SU(4) electrons at fillings 2/5, 4/5 and 7/3 of graphene's N = 1 Landau level, with Yukawa repulsion

Electrons with four degenerate flavours on the infinite plane are confined to graphene's N = 1 Landau level, with ν particles per flux quantum. Lengths are in magnetic lengths ℓ, and energies in e²/ℓ. The pair potential is v(r) = exp(−r)/r, with transform v̂(k) = 2π/√(k² + 1). The level's form factor is F = 1 − (1/4)x, with x = k². We bound ε, the least interaction energy per particle less the uniform mean field, over all flavour states, in this projected model.

Bounds are rounded outwards: lower ones and their terms down, and upper ones (the trial states' energies) up. Gaps and percentages come from the printed numbers.

The guiding centres Rⱼ have a structure factor s = ⟨|Σⱼ exp(ik·Rⱼ)|²⟩/N ≥ 0, averaged over angles and without the mean density's peak. Write x = k² and [f] = ∫s f exp(−x/2) dx. A particle has on average aₘ = 2ν − 2(−1)ᵐ + [Lₘ] ≥ 0 partners of relative angular momentum m, with Laguerre's Lₘ(x). Swapping a pair's flavours gives −(−1)ᵐ, so the SU(4) generators' structure factor, also nonnegative, has moments [Lₘ]′ = 15/2 − (5/4)aₘ for even m and −15/2 + (3/4)aₘ for odd m. Pairs of holes can't be negative in number either, so aₘ ≥ 20 − 40/ν for odd m and 12 − 24/ν for even m. With U = (1 − (1/4)x)² v̂/(4π), ε = ε₀ + [U]/2, where ε₀ = −½∫U exp(−x/2) dx = −0.18132, rounded down. Since s ≥ 0, any W ≤ U has [W] ≤ [U], and any Y ≥ 0 has [Y] ≥ 0. A certificate is a W whose moment the constraints bound from below. Interval arithmetic proves each inequality for all x > 0.

ν = 2/5.
W = 0.1527L₀ + 0.0629L₁ + 0.0273L₂ + 0.0023L₃ = 0.2452 − 0.1244x + 0.0342x²/2 − 0.0023x³/6 ≤ U

x | 0.5 | 1 | 2 | 3.1 | 4 | 7 | 12.9
U | 0.3126 | 0.1989 | 0.0722 | 0.0125 | 0 | 0.0994 | 0.6639
W | 0.1872 | 0.1375 | 0.0617 | 0.0125 | −0.0033 | 0.0808 | 0.6632

So [W] = 0.2296 − 0.4904ν + 0.1527a₀ + 0.0629a₁ + 0.0273a₂ + 0.0023a₃, and ε ≥ −0.18132 + 0.01672 = −0.16460.

ν = 4/5. No short certificate was found that gains much.

ν = 7/3. No short certificate was found that gains much.

Upper bounds come from Hartree–Fock states with full flavours and one partly filled. Uniform occupation f of a flavour gives its particles fε₀. Each crystal starts as named and is iterated towards self-consistency, which changes its pattern where marked. Two crystals that converged poorly are left out.

State | ν = 2/5 | ν = 4/5 | ν = 7/3
uniform occupation | −0.0725 | −0.1450 | −0.1640
stripes | −0.1197 (period 3.9) | −0.1557 (period 4.4) | −0.1710 (period 4)
triangular Wigner crystal | −0.1299 | −0.1589 (of holes) | −0.1729
triangular crystal of 2-particle bubbles | −0.1089 | −0.1574 (of holes, relaxed to a honeycomb) | −0.1683

Optimized lower bounds follow, first from the pair constraints up to a given m, and last with one group of them left out.

Constraints | ν = 2/5 | ν = 4/5 | ν = 7/3 | Time
s ≥ 0 alone | −0.1814 | −0.1814 | −0.1814 | –
m ≤ 1 | −0.1774 | −0.1814 | −0.1814 | 0.04 s
m ≤ 3 | −0.1646 | −0.1814 | −0.1814 | 0.05 s
m ≤ 5 | −0.1646 | −0.1814 | −0.1814 | 0.07 s
m ≤ 7 | −0.1645 | −0.1814 | −0.1814 | 0.09 s
m ≤ 11 | −0.1644 | −0.1814 | −0.1814 | 0.2 s
m ≤ 15 | −0.1644 | −0.1814 | −0.1814 | 0.2 s
m ≤ 19 | −0.1644 | −0.1814 | −0.1814 | 0.2 s
m ≤ 19 without aₘ ≥ 0 | −0.1814 | −0.1814 | −0.1814 | –
m ≤ 19 without the flavour channel | −0.1644 | −0.1814 | −0.1814 | –
m ≤ 19 without hole pairs | – | – | −0.1814 | –

With gaps relative to the best trial energy:
At ν = 2/5, −0.1644 ≤ ε ≤ −0.1299 (27%); at maximal polarization, the pair constraints of the one partly filled flavour give ε ≥ −0.1610.
At ν = 4/5, −0.1814 ≤ ε ≤ −0.1589 (14%); at maximal polarization, the pair constraints of the one partly filled flavour give ε ≥ −0.1601.
At ν = 7/3, −0.1814 ≤ ε ≤ −0.1729 (4.9%); at maximal polarization, the pair constraints of the one partly filled flavour give ε ≥ −0.1762.

The first amplitudes at the relaxations' optima are uncertified, and 0 means under 0.0005. They're left out for ν = 4/5 and ν = 7/3.

m | 0 | 1 | 2 | 3 | 4 | 5 | 6 | 7
pseudopotential Vₘ | 0.257 | 0.125 | 0.0651 | 0.0237 | 0.0116 | 0.00642 | 0.00381 | 0.00238
ν = 2/5: aₘ with pair constraints | 0 | 0 | 0 | 0.07 | 5.83 | 0 | 0 | 0
in the best trial state | 0 | 0.58 | 0 | 2.01 | 0 | 2.11 | 0 | 1.28